Quantum Max Cut on a triangulated polyhedron with 8 vertices

On 8 qubits, hᵢⱼ = (1 − SWAPᵢⱼ)/2 projects on a singlet. Bound the top eigenvalue λ of Σ hᵢⱼ over the 18 edges 1–2, 1–3, 1–5, 1–7, 2–3, 2–7, 2–8, 3–4, 3–5, 3–8, 4–5, 4–6, 4–8, 5–6, 5–7, 6–7, 6–8, 7–8.

Bounds are rounded outwards (lower ones down, upper ones up). Percentages come from the printed bounds, and the share of λ that the matching achieves is rounded down.

Any state's score bounds λ from below. A maximum cut, {1,4,7,8} | {2,3,5,6}, misses 1–7, 2–3, 3–5, 4–8, 5–6, 7–8, and scores 12/2 as a product state. Singlets on the matching 1–7, 2–8, 3–5, 4–6 leave 1/4 on the other edges, and score 4 + 14/4 = 7.5.

From above, a star of d edges has Σh ≤ (d+1)/2, so the positive parts of 2⟨h⟩ − 1 form a fractional matching. Its dual, yᵢ + yⱼ ≥ 1 with y = 1/2 on every vertex, gives λ ≤ (18 + 4)/2 = 11.

Squares of Hermitian operators are nonnegative, and expand by h² = h and {hᵢⱼ, hᵢₖ} = (hᵢⱼ + hᵢₖ − hⱼₖ)/2. Images are under the 8 symmetries generated by (3 7)(4 6), (1 2)(5 8) and (1 4)(2 6)(3 5)(7 8).
  (3 − 2(h₁₂ + h₁₃ + h₂₃))² = 9 − 6(h₁₂ + h₁₃ + h₂₃), weight 1, 4 images
  (3 − 2(h₁₃ + h₁₅ + h₃₅))² = 9 − 6(h₁₃ + h₁₅ + h₃₅), weight 1, 8 images
The weighted sum is ≥ 0, with constant 4×9 + 8×9 = 108. Each coefficient of −h should reach 12:
  1–2, 4–6: 2×6 = 12
  8 edges like 1–3: 2×6 = 12
  1–5, 2–8, 3–4, 6–7: 2×6 = 12
  3–5, 3–8, 5–7, 7–8: 2×6 = 12
So λ ≤ 108/12 = 9.

Diagonalization certifies 8.39138 ≤ λ ≤ 8.39139. Measured from the lower end, the stars are 31% off and these squares 7.3%. At level k of a hierarchy, a semidefinite program finds the best sum of squares of degree-k polynomials in Paulis or swaps:
  Pauli level 1 (7 moments): λ ≤ 10.2427, 22% off
  swap level 1 (45 moments): λ ≤ 8.4614, 0.83% off
  Pauli level 2 (45 moments): λ ≤ 8.4044, 0.16% off
  swap level 1 plus products of two edges (120 moments, 0.3 s): λ ≤ 8.39139, <0.001% off

Uncertified ⟨h⟩ at swap level 1 (in brackets, the top eigenstate), for one edge of each symmetry class: 0.62 (0.88) on 1–2, 0.43 (0.31) on 1–3, 0.48 (0.41) on 1–5, 0.47 (0.63) on 3–5. The relaxation puts 7.506 on the 21 pairs within {1…5,7,8}, where a total spin ≥ 1/2 allows (7 − 1)(7 + 3)/8 = 7.5. That constraint with its symmetry images gives 8.4596, closing 3% of the gap.

Total spin 4 scores 0. For each lower total spin S, the top eigenvalue, and its bound from swap level 1 with ⟨hS²⟩ = S(S+1)⟨h⟩ imposed:
  S = 3, irrep [7,1], dimension 8 − 1 = 7: x/2 ≈ 3.618, where x² − 10x + 20 = 0; bound 3.619
  S = 2, irrep [6,2], dimension 28 − 8 = 20: x/2 ≈ 6.240, where x³ − 26x² + 212x − 540 = 0; bound 6.286
  S = 1, irrep [5,3], dimension 56 − 28 = 28: 7.671; bound 7.854
  S = 0, irrep [4,4], dimension 70 − 56 = 14: x/2 ≈ 8.391, where x³ − 38x² + 460x − 1744 = 0; bound 8.446
Only S = 0 has a bound reaching λ.

By the printed squares alone, the matching achieves 7.5/9 ≥ 83.3% of λ.